A strict-correlation bound on the ground state of four electrons hopping on 10 sites of a square lattice

A finite lattice model has four spin-½ electrons, at most two per site. The sites are A (3,0), B (2,1), C (3,1), D (0,2), E (1,2), F (2,2), G (3,2), H (4,2), J (0,3), K (4,3):

        A
      B C
  D E F G H
  J       K

The Coulomb pair energy 60/r is rounded to w = 60, 42, 30, 27, 21, 20, 19, 17, 15, 15, 14 at squared distances r² = 1, 2, 4, 5, 8, 9, 10, 13, 16, 17, 18. A pair on one site has w = 90. An attraction −w to each of B, C and G (−90 on the site itself) gives the rounded site energies v = A −132, B −192, C −210, D −66, E −99, F −162, G −192, H −129, J −57, K −90. With n_i counting the particles on site i, the Hamiltonian is Ĥ = T + Σ v_i n_i + W, where W is the total repulsion and T hops with amplitude −t = −5 along the bonds AC, BC, BF, CG, DE, DJ, EF, FG, GH, HK. E₀ is its lowest eigenvalue.

Bounds are rounded outwards (lower ones down, upper ones up). Gaps come from the printed numbers.

The pair energies are
   A  B  C  D  E  F  G  H  J  K
A 90 42 60 17 21 27 30 27 14 19
B    90 60 27 42 60 42 27 21 21
C       90 19 27 42 60 42 17 27
D          90 60 30 20 15 60 15
E             90 60 30 20 42 19
F                90 60 30 27 27
G                   90 60 19 42
H                      90 15 60
J                         90 15
K                            90

Upper bounds. Without hopping, a best configuration (list of occupied sites) is ABCG, with repulsion 42 + 60 + 30 + 60 + 42 + 60 = 294 and site energy −726, so E₀ ≤ −432. A trial vector from diagonalizing 2025 states of least |S_z| gives E₀ ≤ −452.82, with ⟨n⟩ = A 0.15, B 0.98, C 0.92, D 0.01, E 0.06, F 0.38, G 1.12, H 0.33, J 0.002, K 0.04 (rounding makes them total 3.99). Gaps are relative to the 20.82 that hopping gains.

Lower bounds. For any potential u, Ĥ = (T + Σ (v_i + u_i) n_i) + (W − Σ u_i n_i). The first part describes free fermions, and is at least the sum of its lowest filled levels, which are rounded down here. The second is classical, and is at least its minimum over the 615 configurations.
1. Take u = 0. The filled levels sum to −2·212.85 − 2·192.24 = −810.18. The classical minimum is 129, at AFJK. So E₀ ≥ −681.18 (gap 1097%).
2. Take u = −v, which leaves bare hopping. The filled levels sum to −2·11.92 − 2·7.62 = −39.08. The classical minimum is 294 − 726 = −432, at ABCG (tied with 11 others). So E₀ ≥ −471.08 (gap 88%).
3. Take the mean field of the trial occupations, Σ_{j≠i} w_ij ⟨n_j⟩ + 45⟨n_i⟩, rounded and shifted: u = (79, 109, 130, 11, 57, 122, 119, 87, 0, 49). The filled levels sum to −2·88.23 − 2·79.15 = −334.76. The classical minimum is 228 − 418 = −190, at ACFH. So E₀ ≥ −524.76 (gap 346%).
4. Maximize over u, which is Kohn–Sham theory with the strictly correlated functional, and round: u = (72, 125.5, 145.5, 9, 42, 102, 130.5, 70.5, 0, 33). The filled levels sum to −2·74.75 − 2·66.41 = −282.32. The classical minimum is 276 − 458.5 = −182.5, at ABGG (tied with BCDG, BCEG, BCFH, BCGJ and BCGK). So E₀ ≥ −464.82 (gap 58%).

Before u is rounded, mixtures of the free ground states and of the classical minima share one density, A 0.18, B 1.00, C 0.82, D 0.08, E 0.16, F 0.44, G 0.74, H 0.44, J 0.02, K 0.12 (uncertified). The gap of 12.00 has two sources: the trial vector lies 6.21 above step 4's sum of levels and 5.79 above its classical minimum. Eight of the vector's likeliest configurations are
configuration | repulsion W | Σu | W − Σu above its minimum | probability
BCGG | 60 + 42 + 42 + 60 + 60 + 90 = 354 | 532 | 4.5 | 0.193
BCFG | 60 + 60 + 42 + 42 + 60 + 60 = 324 | 503.5 | 3 | 0.178
BCGH | 60 + 42 + 27 + 60 + 42 + 60 = 291 | 472 | 1.5 | 0.153
BCFH | 60 + 60 + 27 + 42 + 42 + 30 = 261 | 443.5 | 0 | 0.102
ABGG | 42 + 30 + 30 + 42 + 42 + 90 = 276 | 458.5 | 0 | 0.070
BCEG | 60 + 42 + 42 + 27 + 60 + 30 = 261 | 443.5 | 0 | 0.044
BCGK | 60 + 42 + 21 + 60 + 27 + 42 = 252 | 434.5 | 0 | 0.026
ABFG | 42 + 27 + 30 + 60 + 42 + 60 = 261 | 430 | 13.5 | 0.022

Changing the hopping, with u optimized anew and each gap relative to that hopping's gain:
t | E₀ ≥, with u = 0 | E₀ ≥, best u | E₀ ≤ | gap
1 | −675.3 | −438.56 | −435.39 | 94%
3 | −677.4 | −451.67 | −443.42 | 72%
5 | −681.2 | −464.82 | −452.82 | 58%
10 | −696.2 | −497.57 | −480.00 | 37%
30 | −790.9 | −631.96 | −610.25 | 12%
100 | −1247.6 | −1150.40 | −1117.70 | 4.8%